A lower bound worked in full for singlet BeO, (4e, 4o)

The bond length is set to 1.34 Å. H is the Coulomb Hamiltonian of 4 electrons in the 4 natural orbitals of a ¹A₁ CASSCF/cc-pVTZ solution, with 4 inner orbitals (4 a₁) kept full.

Orbitals (C2v labels; main atomic weights):
1 (b₁), 2 (b₂): π; O 2p 85%, Be 2p 14%
3 (b₁), 4 (b₂): π*; Be 2p 74%, O 2p 13%, non-valence 13%

With E_pq = Σ_σ a†_pσ a_qσ, and leaving out the constant energy of the nuclei and inner orbitals, H = Σ h_pq E_pq + ½ Σ (pq|rs)(E_pq E_rs − δ_qr E_ps). The integrals below, rounded to whole millihartrees (mEh), define this finite model, whose lower bounds say nothing about the continuum. Those not related to them by permutation symmetry are zero.
h₁₁ = −2045, h₂₂ = −2045, h₃₃ = −1358, h₄₄ = −1358, h₁₃ = 499, h₂₄ = −499
(11|11) = 595, (22|22) = 595, (33|33) = 483, (44|44) = 483, (11|22) = 542, (11|33) = 513, (11|44) = 475, (22|33) = 475, (22|44) = 513, (33|44) = 444
(12|12) = 26, (13|13) = 160, (14|14) = 15, (23|23) = 15, (24|24) = 160, (34|34) = 20
(11|13) = −181, (11|24) = 161, (12|14) = 10, (12|23) = −10, (12|34) = −19, (13|22) = −161, (13|24) = −131, (13|33) = −132, (13|44) = −120, (14|23) = −15, (14|34) = −6, (22|24) = 181, (23|34) = 6, (24|33) = 120, (24|44) = 132

Enclose its lowest singlet energy E by a trial state and a certificate short enough to check.

Energy bounds are rounded outwards (lower ones down, upper ones up), and floors on eigenvalues and the certificate's constant are rounded down. Gaps come from the printed energies.

The determinant Φ with occupations |2200⟩ has E₀ = 2h₁₁ + 2h₂₂ + (11|11) + (22|22) + 4(11|22) − 2(12|12) = −4874. These orthogonal functions have its spin:
E₃₁E₄₂Φ, with squared norm 4 and coupling to Φ 4(13|24) − 2(14|23) = −494
E₃₁²Φ/2, with coupling to Φ (13|13) = 160, lies −2h₁₁ + 2h₃₃ − (11|11) + (33|33) − 4(11|22) + 4(22|33) + 2(12|12) − 2(23|23) = 1016 above it
E₄₂²Φ/2, with coupling to Φ (24|24) = 160
E₃₁²E₄₂²Φ/4, with coupling to Φ 0
On Φ and these, H − E₀ has the lower triangle [0; −494, 5248; 160, −486, 1016; 160, −486, 0, 1016; 0, −494, 160, 160, 2144]. The coefficients 1, 0.07, −0.12, −0.12, 0.03 give E ≤ −4874 − 77.1036/1.0493 ≤ −4947.48. Full CI, which is numerically exact, gives E ≤ −4949.932, so the correlation energy E₀ − E is 75.932 mEh.

On 4 electrons, H is a sum over pairs of K = (h + h′)/3 + v, where h and h′ act on the pair's two electrons and v is their repulsion. A singlet has on average 3 singlet and 3 triplet pairs. Each costs at least K's lowest eigenvalue for its spin (the D condition). The normalized pair 11 has 2×(−2045)/3 + 595 = −768.3, and 12 has (−2045 − 2045)/3 + 542 ± 26. Here are K's blocks, as rounded lower triangles, each with a floor on its eigenvalues that was proved by exact elimination.
Singlet 11, 13, 22, 24, 33, 44: [−768.3; −20.7, −461.3; 26.0, −14.1, −768.3; 14.1, −34.0, 20.7, −461.3; 160.0, 48.6, 15.0, 8.5, −422.3; 15.0, −8.5, 160.0, −48.6, 20.0, −422.3] ≥ −848.3
Singlet 12, 14, 23, 34: [−795.3; 4.7, −644.3; −4.7, −150.0, −644.3; −146.0, 40.3, −40.3, −441.3] ≥ −849.7
Triplet 12, 14, 23, 34: [−847.3; −15.3, −674.3; −15.3, 112.0, −674.3; −116.0, 52.3, 52.3, −481.3] ≥ −881.1
Triplet 13, 24: [−781.3; −4.0, −781.3] ≥ −785.4
So E ≥ −3×849.7 − 3×881.1 = −5192.4, a gap of 319% of the correlation energy.

Holes give the Q condition. The full shell has the Fock elements F₁₁ = −2045 + 595 + 2×542 − 26 + 2×513 − 160 + 2×475 − 15 = 1409, F₂₂ = −2045 + 595 + 2×542 − 26 + 2×475 − 15 + 2×513 − 160 = 1409, F₃₃ = −1358 + 483 + 2×513 − 160 + 2×475 − 15 + 2×444 − 20 = 1794, F₄₄ = −1358 + 483 + 2×475 − 15 + 2×513 − 160 + 2×444 − 20 = 1794, F₁₃ = −360 and F₂₄ = 360, and the energy tr(h + F) = −400. Its 4 holes have −F for h and the same repulsion, and form 3 singlet and 3 triplet pairs.
Singlet 11, 13, 22, 24, 33, 44: [−344.3; −86.3, −394.7; 26.0, −14.1, −344.3; 14.1, −34.0, 86.3, −394.7; 160.0, −17.0, 15.0, 8.5, −713.0; 15.0, −8.5, 160.0, 17.0, 20.0, −713.0] ≥ −784.6
Singlet 12, 14, 23, 34: [−371.3; 51.0, −577.7; −51.0, −150.0, −577.7; −146.0, −6.0, 6.0, −732.0] ≥ −784.5
Triplet 12, 14, 23, 34: [−423.3; 31.0, −607.7; 31.0, 112.0, −607.7; −116.0, 6.0, 6.0, −772.0] ≥ −808.5
Triplet 13, 24: [−714.7; −4.0, −714.7] ≥ −718.7
So E ≥ −400 − 3×784.6 − 3×808.5 = −5179.3, a gap of 302%.

Subtracting squares first does better. Let γ_pq = ⟨E_pq⟩ and Γ_pq,rs = Σ_στ ⟨a†_pσ a†_qτ a_sτ a_rσ⟩ = Γ_qp,sr = Γ_rs,pq in a real state, so that ⟨H⟩ = Σ h_pq γ_pq + ½ Σ (pr|qs) Γ_pq,rs. ‖B‖² is ⟨B†B⟩ summed over any spin components, and P†_pq = a†_p↑a†_q↓ + a†_q↑a†_p↓ (one term if p = q).
s₁ = ‖E₁₃ − 0.59E₂₄ + 0.25E₃₁ − 0.24E₄₂‖² = 0.0625γ₁₁ + 0.0576γ₂₂ + γ₃₃ + 0.3481γ₄₄ + 1.0625Γ₁₃,₃₁ + 0.4057Γ₂₄,₄₂ + 0.5Γ₁₁,₃₃ − 0.775Γ₁₂,₃₄ − 1.3Γ₁₄,₃₂ + 0.2832Γ₂₂,₄₄
s₂ = ‖P†₁₁ − 0.44P†₁₃ + 0.13P†₃₃‖² = 1.4041 − 1.1936γ₁₁ − 0.2105γ₃₃ + 0.9944γ₁₃ + 0.5Γ₁₁,₁₁ + 0.1936Γ₁₃,₁₃ + 0.1936Γ₁₃,₃₁ + 0.00845Γ₃₃,₃₃ − 0.88Γ₁₁,₁₃ + 0.13Γ₁₁,₃₃ − 0.1144Γ₁₃,₃₃
s₃ = ‖E₂₁ − 0.58E₄₃ + 0.18E₁₄‖² = γ₁₁ + 0.3364γ₃₃ + 0.0324γ₄₄ + Γ₁₂,₂₁ + 0.0324Γ₁₄,₄₁ + 0.3364Γ₃₄,₄₃ + 0.36Γ₁₁,₂₄ − 0.2088Γ₁₃,₄₄ − 1.16Γ₁₄,₂₃
s₄ = ‖P†₂₂ + 0.22P†₁₁ + 0.16P†₄₄ + 0.06P†₃₃‖² = 1.0776 − 0.0484γ₁₁ − γ₂₂ − 0.0036γ₃₃ − 0.0256γ₄₄ + 0.0242Γ₁₁,₁₁ + 0.5Γ₂₂,₂₂ + 0.0018Γ₃₃,₃₃ + 0.0128Γ₄₄,₄₄ + 0.22Γ₁₁,₂₂ + 0.0132Γ₁₁,₃₃ + 0.0352Γ₁₁,₄₄ + 0.06Γ₂₂,₃₃ + 0.16Γ₂₂,₄₄ + 0.0096Γ₃₃,₄₄
s₅ = ‖E₁₄ − 0.43E₂₃ + 0.27E₁₂‖² = 0.0729γ₂₂ + 0.1849γ₃₃ + γ₄₄ + 0.54γ₂₄ + 0.0729Γ₁₂,₂₁ + Γ₁₄,₄₁ + 0.1849Γ₂₃,₃₂ + 0.54Γ₁₂,₄₁ − 0.2322Γ₁₃,₂₂ − 0.86Γ₁₃,₄₂
s₆ = ‖E₂₄ − 0.35E₃₃ + 0.15E₄₂ − 0.14E₃₁‖² = 0.0196γ₁₁ + 0.0225γ₂₂ + 0.1225γ₃₃ + γ₄₄ + 0.098γ₁₃ + 0.0196Γ₁₃,₃₁ + 1.0225Γ₂₄,₄₂ + 0.1225Γ₃₃,₃₃ − 0.28Γ₁₂,₃₄ + 0.098Γ₁₃,₃₃ − 0.042Γ₁₄,₃₂ + 0.3Γ₂₂,₄₄ − 0.805Γ₂₃,₄₃
s₇ = ‖E₁₂ − 0.3E₁₄ − 0.07E₂₃‖² = γ₂₂ + 0.0049γ₃₃ + 0.09γ₄₄ − 0.6γ₂₄ + Γ₁₂,₂₁ + 0.09Γ₁₄,₄₁ + 0.0049Γ₂₃,₃₂ − 0.6Γ₁₂,₄₁ − 0.14Γ₁₃,₂₂ + 0.042Γ₁₃,₄₂
s₈ = ‖P†₂₂ + 0.56P†₂₄‖² = 1.6272 − 1.3136γ₂₂ − 0.3136γ₄₄ − 1.12γ₂₄ + 0.5Γ₂₂,₂₂ + 0.3136Γ₂₄,₂₄ + 0.3136Γ₂₄,₄₂ + 1.12Γ₂₂,₂₄

In ⟨H⟩ − 240s₁ − 71.6s₂ − 56s₃ − 108s₄ − 75.5s₅ − 169s₆ − 18.5s₇ − 33.8s₈, these coefficients change:
constant: −1.4041×71.6 − 1.0776×108 − 1.6272×33.8 ≥ −271.92
γ₁₁: −2045 − 0.0625×240 + 1.1936×71.6 − 56 + 0.0484×108 − 0.0196×169 ≈ −2028.62
γ₂₂: −2045 − 0.0576×240 + 108 − 0.0729×75.5 − 0.0225×169 − 18.5 + 1.3136×33.8 ≈ −1934.23
γ₃₃: −1358 − 240 + 0.2105×71.6 − 0.3364×56 + 0.0036×108 − 0.1849×75.5 − 0.1225×169 − 0.0049×18.5 ≈ −1636.13
γ₄₄: −1358 − 0.3481×240 − 0.0324×56 + 0.0256×108 − 75.5 − 169 − 0.09×18.5 + 0.3136×33.8 ≈ −1676.16
γ₁₃: 998 − 0.9944×71.6 − 0.098×169 ≈ 910.24
γ₂₄: −998 − 0.54×75.5 + 0.6×18.5 + 1.12×33.8 ≈ −989.81
Γ₁₁,₁₁: 297.5 − 0.5×71.6 − 0.0242×108 ≈ 259.09
Γ₁₂,₂₁: 26 − 56 − 0.0729×75.5 − 18.5 ≈ −54
Γ₁₃,₁₃: 513 − 0.1936×71.6 ≈ 499.14
Γ₁₃,₃₁: 160 − 1.0625×240 − 0.1936×71.6 − 0.0196×169 ≈ −112.17
Γ₁₄,₄₁: 15 − 0.0324×56 − 75.5 − 0.09×18.5 ≈ −63.98
Γ₂₂,₂₂: 297.5 − 0.5×108 − 0.5×33.8 = 226.6
Γ₂₃,₃₂: 15 − 0.1849×75.5 − 0.0049×18.5 ≈ 0.95
Γ₂₄,₂₄: 513 − 0.3136×33.8 ≈ 502.4
Γ₂₄,₄₂: 160 − 0.4057×240 − 1.0225×169 − 0.3136×33.8 ≈ −120.77
Γ₃₃,₃₃: 241.5 − 0.00845×71.6 − 0.0018×108 − 0.1225×169 ≈ 220
Γ₃₄,₄₃: 20 − 0.3364×56 ≈ 1.16
Γ₄₄,₄₄: 241.5 − 0.0128×108 ≈ 240.12
Γ₁₁,₁₃: −362 + 0.88×71.6 ≈ −298.99
Γ₁₁,₂₂: 26 − 0.22×108 = 2.24
Γ₁₁,₂₄: 20 − 0.36×56 = −0.16
Γ₁₁,₃₃: 160 − 0.5×240 − 0.13×71.6 − 0.0132×108 ≈ 29.27
Γ₁₁,₄₄: 15 − 0.0352×108 ≈ 11.2
Γ₁₂,₃₄: −262 + 0.775×240 + 0.28×169 = −28.68
Γ₁₂,₄₁: 20 − 0.54×75.5 + 0.6×18.5 = −9.67
Γ₁₃,₂₂: −20 + 0.2322×75.5 + 0.14×18.5 ≈ 0.12
Γ₁₃,₃₃: −264 + 0.1144×71.6 − 0.098×169 ≈ −272.37
Γ₁₃,₄₂: −30 + 0.86×75.5 − 0.042×18.5 ≈ 34.15
Γ₁₃,₄₄: −12 + 0.2088×56 ≈ −0.31
Γ₁₄,₂₃: −38 + 1.16×56 = 26.96
Γ₁₄,₃₂: −262 + 1.3×240 + 0.042×169 ≈ 57.1
Γ₂₂,₂₄: 362 − 1.12×33.8 ≈ 324.14
Γ₂₂,₃₃: 15 − 0.06×108 = 8.52
Γ₂₂,₄₄: 160 − 0.2832×240 − 0.16×108 − 0.3×169 ≈ 24.05
Γ₂₃,₄₃: 240 + 0.805×169 ≈ 376.05
Γ₃₃,₄₄: 20 − 0.0096×108 ≈ 18.96
Sharing each, unrounded, among its equal moments gives new integrals, and a new K.
Singlet 11, 13, 22, 24, 33, 44: [−834.24; 3.13, −834.62; 2.24, 0.09, −836.29; −0.11, −1.92, −4.10, −821.83; 29.27, 21.95, 8.52, 8.49, −650.76; 11.20, −0.22, 24.05, −46.63, 18.96, −637.20] ≥ −839.57
Singlet 12, 14, 23, 34: [−832.96; −8.80, −823.91; −19.29, 42.03, −714.17; −29.34, 25.71, 29.05, −658.94] ≥ −839.53
Triplet 12, 14, 23, 34: [−724.95; 0.87, −695.95; −0.71, −15.07, −716.07; 0.66, 37.71, −17.05, −661.26] ≥ −725.04
Triplet 13, 24: [−610.27; −36.08, −580.29] ≥ −634.36
So E ≥ −271.92 − 3×839.57 − 3×725.04 = −4965.75, a gap of 21%, and with the short trial state −4965.75 ≤ E ≤ −4947.48.

What each square buys, with the weights optimized afresh each time:
square | E ≥ with those up to it | E ≥ with all but it
s₁ | −5052.3 | −5141.2
s₂ | −5049.5 | −5007.4
s₃ | −5035.4 | −5026.4
s₄ | −4998.9 | −5013.5
s₅ | −4994.1 | −4990.9
s₆ | −4982.2 | −4992.1
s₇ | −4977.0 | −4982.2
s₈ | −4965.3 | −4977.0

A semidefinite program over all squares of aa, a†a† and a†a (DQG) certifies −4952.16 (a gap of 2.9%, in 0.03 s). Adding T1 and T2′, the sums of two squares of cubic operators whose three-electron terms cancel, gives −4950.604 (a gap of 0.89%, in 0.07 s).